The low levels of HeH₄⁵⁺ as a square pyramid

Nuclei 1–4 (charge 1) are at height z = 0, 1.75 from the z axis, at azimuths 0°, 90°, 180° and 270°; nucleus 5 (charge 2) is at (0,0,3). They are held fixed. An electron in ℝ³, at distances r₁, …, r₅ from them, has H = −½Δ − 1/r₁ − 1/r₂ − 1/r₃ − 1/r₄ − 2/r₅ in atomic units. Which levels lie below −1.62, and in what order?

Bounds are rounded outwards (lower ones down, upper ones up). Gaps come from the printed bounds.

The point group C₄v makes the sites within {1–4} equivalent. Its 5 symmetry sectors are named here by a function that belongs to each, about the centroid, (s) being the invariant one and φ the azimuth; (x,y) is 2-fold. The second level of (s) is called 2(s). One s orbital on each of the 5 sites spans 2×(s), (x,y) and (x²−y²), and the 15 p orbitals span 3×(s), 4×(x,y), (xy), 2×(x²−y²) and (sin 4φ).

The table gives the distances Rᵢⱼ and, from their unrounded values, the potential of the other charges Zⱼ and ⟨H⟩ (rounded up) in each nucleus's own 1s orbital.
site | to 1 | to 2 | to 3 | to 4 | to 5 | Σ Zⱼ/Rᵢⱼ | 1s energy
1 | 0 | 2.47 | 3.5 | 2.47 | 3.47 | 1.67 | −2.14
5 | 3.47 | 3.47 | 3.47 | 3.47 | 0 | 1.15 | −3.15

By Birman–Schwinger, the levels below −(1.8)²/2 are as many as the eigenvalues above 1.8 of Σ ZᵢPᵢₙ/n, where Zᵢ is site i's charge and Pᵢₙ projects on its shell n of Sturmians (hydrogen orbitals with exponent 1.8) in the inner product of −½Δ + 1.62. Past shell N, replacing 1/n by 0 can only lower that count, and by 1/(N+1) only raise it. The larger count is finite once 6/(N+1) < 1.8, from N = 3 on. Interval arithmetic gives these numbers of levels in each sector, and of states in all:
N | (s) | (x,y) | (x²−y²) | others | states | time
2 | ≥1 | ≥0 | ≥0 | ≥0 | ≥1 | 20 ms
3 | 2–7 | 0–3 | 0–1 | 0–1 | 2–15 | 20 ms
4 | 2–4 | 1–2 | 0–1 | 0 | 4–9 | 20 ms
6 | 3 | 1 | 0–1 | 0 | 5–6 | 40 ms
8 | 3 | 1 | 1 | 0 | 6 | 0.1 s
So exactly 6 states, not counting spin, lie below −1.62.

Moving the exponent from 1.8 until a count changes encloses each level E.
level | N=4 (70 ms) | N=8 (0.2 s) | N=13 (6.2 s) | functions | last gap/(−E)
1(s) | [−3.93, −2.50] | [−3.29, −3.01] | [−3.200, −3.118] | 607 | 3%
2(s) | [−2.56, −2.10] | [−2.480, −2.445] | [−2.4703, −2.4618] | 607 | 0.3%
3(s) | [−1.94, −1.22] | [−1.748, −1.682] | [−1.725, −1.705] | 607 | 1%
1(x,y) | [−2.24, −1.74] | [−2.097, −2.064] | [−2.0865, −2.0785] | 1022 | 0.4%
1(x²−y²) | [−2.03, −1.11] | [−1.736, −1.676] | [−1.718, −1.701] | 555 | 1%
Of 7 pairs of levels in different sectors, these columns order 3, 6 and 6. N = 13 proves 1(s) < 2(s) < 1(x,y) < (3(s), 1(x²−y²), overlapping).

The counts are also what Lehmann's method needs. If (H−λ)(H+1.62) is negative on the span of m independent trial functions of a sector, the top m of its counted levels lie above λ. With Ritz's upper bounds, even-tempered s, p, d and f Gaussians of that symmetry give
1(s) in [−3.166066, −3.166016], 2(s) in [−2.466936, −2.466872] and 3(s) in [−1.7194, −1.7160] (169 functions, 6.2 s);
1(x²−y²) in [−1.71126, −1.71079] (120 functions, 4.9 s).
Taking the better of each pair of bounds, 1(s) < 2(s) < 1(x,y) < 3(s) < 1(x²−y²).

The first excitation, to 2(s), costs between 0.699 and 0.700.

With all lengths times 0.5, N = 13 gives 1(s) in [−4.612, −4.600], 2(s) in [−3.708, −3.690], 1(x,y) in [−3.0216, −3.0181], 3(s) in [−2.1044, −2.1031] and 1(x²−y²) in [−1.9214, −1.9172]. So these levels have the same order at both sizes.